First stop band for sound in a laminate of four layers

Longitudinal waves cross an infinite laminate of period 1, obeying −(p u′)′ = λ w u with λ = (2πν)². Its layers have thicknesses d = 0.3, 0.3, 0.3 and 0.1, moduli p = 2, 50, 20 and 4, and densities w = 5, 1, 1 and 12. Bound the frequencies ν₁ and ν₂ at the edges of the first gap.

Bounds are rounded outwards (lower ones down, upper ones up). Percentages come from the printed numbers, and those after “at least” are rounded down.

The edges are the two lowest antiperiodic eigenvalues λⱼ = 1/xⱼ, and by Hadamard's theorem the period's transfer matrix has (2 + tr T)/4 = Π(1 − λxⱼ). A layer with r = d/p, m = wd and φ² = λrm multiplies (u, pu′) by [[cos φ, r sin φ/φ], [−λm sin φ/φ, cos φ]]. The running product T is a power series with exact rational coefficients, shown here cut short and rounded:

through layer | r | m | T₁₁ | T₁₂ | T₂₁ | T₂₂
1 | 0.15 | 1.5 | 1 − 0.1125λ + 0.0021094λ² | 0.15 − 0.005625λ | −1.5λ + 0.05625λ² | 1 − 0.1125λ + 0.0021094λ²
2 | 0.006 | 0.3 | 1 − 0.1224λ + 0.0025510λ² | 0.156 − 0.0064368λ | −1.8λ + 0.09144λ² | 1 − 0.1584λ + 0.0039118λ²
3 | 0.015 | 0.3 | 1 − 0.15165λ + 0.0042191λ² | 0.171 − 0.0091751λ | −2.1λ + 0.132435λ² | 1 − 0.20745λ + 0.0062351λ²
4 | 0.025 | 1.2 | 1 − 0.21915λ + 0.010105λ² | 0.196 − 0.0170513λ | −3.3λ + 0.351915λ² | 1 − 0.42765λ + 0.021420λ²

The full, unrounded product has
(2 + tr T)/4 ≈ 1 − 0.1617 λ + 0.0078812831 λ² − 0.00015250228 λ³ + 1.5768649×10⁻⁶ λ⁴ − 1.0125974×10⁻⁸ λ⁵ + …

The xⱼ are the Green's operator's eigenvalues, all positive, and Newton's identities give its traces sₙ = Σ xⱼⁿ:
s₁ = Σr Σm/4 = 0.196×3.3/4 = 0.1617
s₂ ≈ 0.1617 s₁ − 0.0078812831 × 2 ≈ 0.010384324
s₃ ≈ 0.1617 s₂ − 0.0078812831 s₁ + 0.00015250228 × 3 ≈ 0.00086224855
s₄ ≈ 0.1617 s₃ − 0.0078812831 s₂ + 0.00015250228 s₁ − 1.5768649×10⁻⁶ × 4 ≈ 7.5935952×10⁻⁵
s₅ ≈ 0.1617 s₄ − 0.0078812831 s₃ + 0.00015250228 s₂ − 1.5768649×10⁻⁶ s₁ + 1.0125974×10⁻⁸ × 5 ≈ 6.8625024×10⁻⁶

Since x₁ ≤ s₁, ν₁ ≥ 0.395 (Lyapunov, Krein). The ratio sₙ/sₙ₋₁ bounds x₁ from below, being a weighted mean of the xⱼ. Likewise the roots of (s₃ − xs₂)(s₅ − xs₄) = (s₄ − xs₃)² are Ritz values, and bound x₁ and x₂ from below. From these s₂ to s₅, x² − 0.1283927x + 0.003348363 ≈ 0, so x₁ ≥ 0.091995 and x₂ ≥ 0.0363. Each leaves less of s₅ for the other: x₁⁵ + x₂⁵ ≤ s₅, with x₂ ≤ x₁, gives x₁ ≤ 0.092576 and x₂ ≤ 0.0487. The exact traces confirm all four. Without rounding, in terms of ν = 1/(2π√x), and ending at other traces, against a true gap of about 0.25547 (uncertified, from the roots of 2 + tr T):

last trace | ν₁ | ν₂ | share of the gap proved
1 | ≥ 0.395 | ≥ 0.559 | none
2 | [0.498, 0.629] | ≥ 0.592 | none
3 | [0.515, 0.553] | ≥ 0.618 | 25.4%
4 | [0.520, 0.533] | [0.653, 1.259] | 47.0%
5 | [0.5230, 0.5248] | [0.721, 0.835] | 76.8%
6 | [0.52353, 0.52367] | [0.765, 0.788] | 94.5%
7 | [0.5235743, 0.5235840] | [0.7766, 0.7804] | 99.0%
8 | [0.5235772, 0.5235780] | [0.77864, 0.77925] | 99.8%
9 | [0.5235774, 0.5235776] | [0.778980, 0.779080] | 99.97%

Nine traces take 22 ms and forbid 0.5235776 < ν < 0.778980, a band 39% as wide as its central frequency. By their upper bounds, the two edges supply at least 57% and 25% of s₁, and 91% and 8.4% of s₃. The travel time is Σ√(rm) ≈ 0.4743 + 0.04243 + 0.06708 + 0.1732, so Bragg's condition gives ν ≈ 0.660, inside the gap.